Young-diagram inequalities for the SU(4) twisted AB₂ chain

For each n ∈ ℤ, the sites aₙ, bₙ and cₙ have four states (colours), P swaps two sites, and

H = Σₙ [2 [P(aₙ, bₙ) + P(cₙ, aₙ₊₁)] + 3 [P(aₙ, cₙ) + P(bₙ, aₙ₊₁)]].

Bound the ground-state energy per cell, e, in exact rationals.

Bounds and percentage ranges are rounded outwards (lower ends down, upper ends up), but values after ≈ are rounded to the nearest. The gap and percentages come from the printed bounds.

Averaged over n, let x = ⟨P(aₙ, bₙ) + P(cₙ, aₙ₊₁)⟩/2 and y = ⟨P(aₙ, cₙ) + P(bₙ, aₙ₊₁)⟩/2, so that e = 4x + 6y. A block here is two groups of sites, with one coupling inside each and one between them. The sum P(A) of all swaps in a group equals Σ(column − row) over the boxes of its Young diagram, which has at most four rows and is written by row lengths. The swaps across are P(A; B) = P(A ∪ B) − P(A) − P(B), and α⊗β → γ gives the diagrams of A, B and A ∪ B. A block's lowest level, averaged over its images under the lattice's symmetries, is a linear inequality on the means, and a linear program combines these.

Single bonds give x ≥ −1 and y ≥ −1, so e ≥ −4 − 6 = −10. Such blocks of three or four gain nothing in x and y alone.

Blocks of five sites:
- P(b₁, c₁, b₂, c₂; a₂) is least for [211]⊗[1] → [2111], at −5 + 2 = −3, so x + y ≥ −3/2 (the last optimum had −2).
Then e = 4(x + y) + 2y ≥ −6 − 2 = −8. An optimal point is x = −1/2, y = −1. Such blocks of six gain nothing in x and y alone.

Bring in the uncoupled p = ⟨P(aₙ, aₙ₊₁)⟩, q = ⟨P(bₙ, cₙ₊₁)⟩ and r = ⟨P(aₙ, cₙ₊₁) + P(bₙ, aₙ₊₂)⟩/2, which must cancel in the end:
- P(a₁, b₁, c₁, b₂, c₂; a₂) is least for [221]⊗[1] → [2211], at −5 + 2 = −3, tied with [311]⊗[1] → [3111], so 2x + 2y + p ≥ −3.
- 3P(a₁, a₂, c₂; b₁) − P(a₁, a₂, c₂) is least for [111]⊗[1] → [1111], at 3(−6 + 3) − (−3) = −6, tied with [21]⊗[1] → [211] and [3]⊗[1] → [31], so 3x + 2y − p + 3q − r ≥ −6.
- 2P(b₁, c₁, c₂; a₁, a₂) − P(a₁, a₂) is least for [111]⊗[2] → [2111], at 2(−5 + 3 − 1) − 1 = −7, tied with [21]⊗[11] → [2111] and [21]⊗[2] → [221], so 4x + 6y − p + 2r ≥ −7.
- 2P(b₁, c₂; a₂) − P(b₁, c₂) is least for [11]⊗[1] → [111], at 2(−3 + 1) − (−1) = −3, tied with [2]⊗[1] → [21], so 4y − q ≥ −3.
Then e = (8/3)(x + y) + (1/4)(2x + 2y + p) + (1/6)(3x + 2y − p + 3q − r) + (1/12)(4x + 6y − p + 2r) + (1/2)(4y − q) ≥ −4 − 3/4 − 1 − 7/12 − 3/2 = −47/6 ≈ −7.8333. An optimal point is x = −7/12, y = −11/12, p = 0, q = −2/3, r = 5/12.

All two-group blocks of up to six among seven consecutive sites (ordered a₁, b₁, c₁, a₂, …), with 12 unknowns, give e ≥ −616/81 ≈ −7.6049 from 9 inequalities, a separate certificate that is not printed. The uncoupled p, q and r were picked with hindsight, by trying subsets of the means in this program's certificate.

From above, take products of antisymmetrized blocks. A swap is −1 inside one, and between blocks its mean is the chance of equal colours. Periods of 1, 2, 3 and 4 cells were searched.
- Single sites, repeated every cell: give colour 1 to a₁ and colour 2 to b₁, c₁. Then x = 0 and y = 0, so e ≤ 0.
- Pairs, repeated every four cells: antisymmetrize a₂c₂ in colours {1, 2}, b₂a₃ in colours {3, 4}, a₄c₄ in colours {3, 4} and b₄a₅ in colours {1, 2}; give colour 1 to b₃, c₃ and colour 3 to b₁, c₁. Then x = 0 and y = (4×0 − 4×1)/8 = −1/2, so e ≤ −3.
- Up to four sites, repeated every four cells: antisymmetrize a₁b₁c₁a₂ in a singlet, b₂c₂a₃c₃ in a singlet and b₃a₄b₄c₄ in a singlet. Then x = (−4×1 + 4×1/4)/8 = −3/8 and y = (−6×1 + 2×1/4)/8 = −11/16, so e ≤ −45/8 = −5.625.

Numerically, weighted clusters of 8 sites certify e ≥ −7.126 (0.9 s for the best cluster tried), and a matrix-product state of bond dimension 32 certifies e ≤ −6.495 (12 s). The gap between the rational bounds −616/81 (from all two-group blocks) and −45/8 is 1.98, about 22% of the best upper bound's depth below the infinite-temperature energy of 2.5. By the numerical bounds, the rational lower bound's own error is 24 to 57% of that gap.

The matrix-product state has x = −0.4342, y = −0.7930, p = 0.1001, q = −0.3409 and r = 0.4063 (uncertified). Its excess over −47/6, which includes its own error, is the sum of each inequality's slack times its multiplier:

inequality | slack | multiplier | product
x + y ≥ −3/2 | 0.2728 | 8/3 | 0.7275
2x + 2y + p ≥ −3 | 0.6457 | 1/4 | 0.1614
3x + 2y − p + 3q − r ≥ −6 | 1.5823 | 1/6 | 0.2637
4x + 6y − p + 2r ≥ −7 | 1.2177 | 1/12 | 0.1015
4y − q ≥ −3 | 0.1689 | 1/2 | 0.0845

These products, from the rounded means, add up to 1.3386.

With coupling J on the y bonds, e = 4x + 2Jy. Leaving out the uncoupled pairs, the inequalities above give:

J | optimal x, y | e ≥
0 to 2 | −1, −1/2 | −4 − J
2 to 8 | −1/2, −1 | −2 − 2J